Bounds on the magnetization curve of the spin-1/2 Heisenberg antiferromagnet on the tetragonal lattice, J = (1/2, 1)

Spins 1/2 sit on the infinite tetragonal lattice (square layers in a simple stack). Its 3D cell has one site (A), and A(1,0,0) is A shifted by (1,0,0) cells. Each cell's three bonds form two symmetry classes:
class 1, J₁ = 1/2: A–A(1,0,0), A–A(0,1,0) (in a layer, making sheets)
class 2, J₂ = 1: A–A(0,0,1) (between layers, making chains)
H = Σ J Sᵢ·Sⱼ − h Σ Sᶻᵢ counts each bond once, with ħ = 1. Bound the ground-state energy per site e at every h ≥ 0, and the field h* at which all spins become polarized.

Decimal bounds and ranges are rounded outwards (lower ends down, upper ends up). Gaps come from the rounded bounds.

Let c₁, c₂ be the mean of ⟨S·S⟩ over each class, and m that of ⟨Sᶻ⟩. Then e = c₁ + c₂ − hm. A piece with total spin T has Tᶻ ≤ T, so any rising line under its levels, plotted against T, is an operator inequality in Tᶻ. Averaged over the piece's symmetry copies, it holds for these means in any state. S₁, S₂, … are a piece's spins as listed, and a sum of spins shares its letter with its quantum number.

The bond A–A(1,0,0) has levels −3/4, 1/4 at T = 0, 1, so c₁ ≥ max[−3/4, 2m − 3/4].
The bond A–A(0,0,1) likewise gives c₂ ≥ max[−3/4, 2m − 3/4].
(a) On the six-arm star {A, A(1,0,0), A(−1,0,0), A(0,1,0), A(0,−1,0), A(0,0,1), A(0,0,−1)}, K = S₂+…+S₇ and T = S₁+K give S₁·K = (1/2)T(T+1) − (1/2)K(K+1) − 3/8. Its lowest level for each T is −1, −3/2, −2, 3/2 at T = 1/2, 3/2, 5/2, 7/2, and Tᶻ averages to 7m. So
  4c₁ + 2c₂ ≥ max[−2, (49/2)m − 43/4].
(b) On the square {A, A(1,0,1), A(1,0,0), A(0,0,1)} (opposite corners first), K = S₁+S₂, L = S₃+S₄ and T = K+L give K·L = (1/2)T(T+1) − (1/2)L(L+1) − (1/2)K(K+1). Its lowest level for each T is −2, −1, 1 at T = 0, 1, 2, and Tᶻ averages to 4m. So
  2c₁ + 2c₂ ≥ max[−2, 4m − 2, 8m − 3].
(c) On the four-arm star {A, A(1,0,0), A(−1,0,0), A(0,0,1), A(0,0,−1)}, K = S₂+S₃+S₄+S₅ and T = S₁+K give S₁·K = (1/2)T(T+1) − (1/2)K(K+1) − 3/8. Its lowest level for each T is −1, −3/2, 1 at T = 1/2, 3/2, 5/2, and Tᶻ averages to 5m. So
  2c₁ + 2c₂ ≥ max[−3/2, (25/2)m − 21/4].

Minimizing e under these, with c₁ ≤ 1/4, c₂ ≤ 1/4 and |m| ≤ 1/2, gives a broken line:
h | optimal c₁, c₂ | optimal m | e ≥
0 to 2 | −1/4, −1/2 | 1/8 | −3/4 − (1/8)h
2 to 4 | −1/4, −1/4 | 1/4 | −1/2 − (1/4)h
above 4 | 1/4, 1/4 | 1/2 | 1/2 − (1/2)h
As e is concave in h, and its slope is at least −1/2, only the corners need proof, each by a positive combination of the inequalities:
  h = 0: e = (c₁ + c₂) ≥ −3/4
  h = 2: e = (c₁ + c₂ − 2m) ≥ −1
  h = 4: e = (c₁ − 2m) + (c₂ − 2m) ≥ −3/4 − 3/4 = −3/2

Trial states give upper bounds. In the cone state the spins have an azimuth advancing by 180°, 180° and 180° per cell along the axes, and one polar angle θ. So e ≤ −(1/2) sin²θ + (1/2) cos²θ − (1/2)h cos θ, which is least at cos θ = (1/4)h, up to 1.
State 1 has all spins up: c₁ = 1/4, c₂ = 1/4 and m = 1/2, so e ≤ 1/2 − (1/2)h.

The pieces are added one at a time below. Gaps are relative to 0.500, the size of the trial energy at h = 0. The last column is what the inequalities allow once e is at most the trial energy, before that is rounded.
h | e ≥ from bonds | with (a) | with (b) | with (c) | e ≤ | gap | m over its saturated value
0 | −1.500 | −0.875 | −0.875 | −0.750 | −0.500 (cone) | 50% | ≤ 0.50
1 | −1.500 | −0.875 | −0.875 | −0.875 | −0.562 (cone) | 63% | ≤ 0.63
2 | −1.500 | −1.084 | −1.000 | −1.000 | −0.750 (cone) | 50% | ≤ 0.75
3 | −1.500 | −1.292 | −1.250 | −1.250 | −1.062 (cone) | 38% | 0.20 to 0.88

Above h = 4 the lower bound equals the polarized state's energy, so h* ≤ 4. The cone is lower than that state up to h = 4. So h* = 4 exactly.